Model of an ion on its second red and first blue sidebands: lowest level of a sector

A doublet (σz = ±1, σ₊ = σ₋† = |↑⟩⟨↓|) couples to an untruncated oscillator a. In units of a's quantum,
H = a†a + 0.25σz + 0.4(a²σ₊ + a†²σ₋) + 0.8(a†σ₊ + aσ₋).
Enclose the lowest energy E among the states that H connects to |0,↓⟩ (no quanta).

Bounds are rounded outwards (lower ones down, upper ones up). Gaps, misses and percentage errors come from the printed numbers.

a²σ₊ annihilates |0,↓⟩, and a†σ₊ and a†²σ₋ alternately generate |0,↓⟩, |1,↑⟩, |3,↓⟩, |4,↑⟩, |6,↓⟩, …. In this chain d(n) = ⟨n|H|n⟩ and β(n) = ⟨n−1|H|n⟩², counting sites from 0.
|3j,↓⟩: d(2j) = 3j − 0.25, β(2j) = 0.16(3j)(3j−1).
|3j+1,↑⟩: d(2j+1) = (3j+1) + 0.25 = 3j + 1.25, β(2j+1) = 0.64(3j+1).
Thus d = −0.25, 1.25, 2.75, 4.25, 5.75, 7.25, 8.75, 10.25, … and β = 0, 0.64, 0.96, 2.56, 4.8, 4.48, 11.52, 6.4, ….

For any weight q > 0, a link can lower the energy by at most qψ(n)² + (β/q)ψ(n−1)², by a completed square. So H ≥ diag R, with R(n) = d(n) − q(n) − β(n+1)/q(n+1) and q(0) = 0. The weights q(2j) = 0.8(3j) and q(2j+1) = 0.8(3j+1) give
R(2j) = 3j − 0.25 − 0.8(3j) − 0.8 = 0.6j − 1.05,
R(2j+1) = 3j + 1.25 − 0.8(3j+1) − 0.2(3j+2) = 0.05.
So R = −1.05, 0.05, −0.45, 0.05, 0.15, … and E ≥ R(0) = −1.05.

Now keep sites 0 to 5 exact. For the tail, q(2j) = 0.64(3j) and q(2j+1) = 0.64(3j+1) give
R(2j) = 3j − 0.25 − 0.64(3j) − 1 = 1.08j − 1.25,
R(2j+1) = 3j + 1.25 − 0.64(3j+1) − 0.25(3j+2) = 0.33j + 0.11.
Beyond site 5, R(n) ≥ R(7) = 1.1 ≥ x = −0.661, so there the pivots of H − x, eliminated inwards by p(n) = d(n) − x − β(n+1)/p(n+1), are at least q(n). From q(6) = 5.76, rounding down:
p(5): 7.911 − 11.52/5.76 → 5.911
p(4): 6.411 − 4.48/5.911 → 5.653
p(3): 4.911 − 4.8/5.653 → 4.061
p(2): 3.411 − 2.56/4.061 → 2.78
p(1): 1.911 − 0.96/2.78 → 1.565
p(0): 0.411 − 0.64/1.565 → 0.002
All are positive, so E ≥ −0.661. The state ψ = (50, −26, 9, −4, 1) has Σψ² = 3274 and Σdψ² = −625 + 845 + 222.75 + 68 + 5.75 = 516.5, and the links subtract 2(1300√0.64 + 234√0.96 + 36√2.56 + 4√4.8) ≥ 2671.2, so ⟨H⟩ ≤ (516.5 − 2671.2)/3274 ≤ −0.658.

The coupling lowers the level by S = d(0) − E ≈ 0.409. Each row is a separate certificate, whose pivots keep more digits than the worked ones.
last site kept | lower (pivots) | upper (chain cut there) | gap/S | time
1 | −0.694 | −0.596 | 0.24 | 3 ms
2 | −0.671 | −0.646 | 0.061 | 3 ms
4 | −0.65942 | −0.65888 | 0.0013 | 3 ms
5 | −0.65927 | −0.65915 | 2.9e-4 | 3 ms
7 | −0.6592208 | −0.6592189 | 4.6e-6 | 4 ms
9 | −0.659220015 | −0.659219993 | 5.4e-8 | 4 ms

The bound −1.05 misses by 96% of S, of which 62% is ⟨R⟩ − R(0) and 38% the dropped squares. Uncertified, ⟨a†a⟩ ≈ 0.296 and ⟨σz⟩ ≈ −0.590.

Second-order perturbation theory about site 0 gives −0.25 − 0.64/1.5 ≈ −0.67667, which is too low by 4.3% of S. Fourth order adds (0.64/1.5²)(0.64/1.5 − 0.96/3) ≈ 0.03034, and the sum, −0.64633, is too high by 3.2% of S.

With the couplings scaled by λ, new round weights, and the miss and S taken from each row's upper bound:
λ | bound from the least R | E | its miss/S
0.25 | −0.3000 | [−0.2766, −0.2765] | 89%
0.5 | −0.4500 | [−0.3550, −0.3549] | 91%
1.5 | −2.500 | [−1.215, −1.214] | 133%
2 | −8.25 | [−3.46, −3.45] | 150%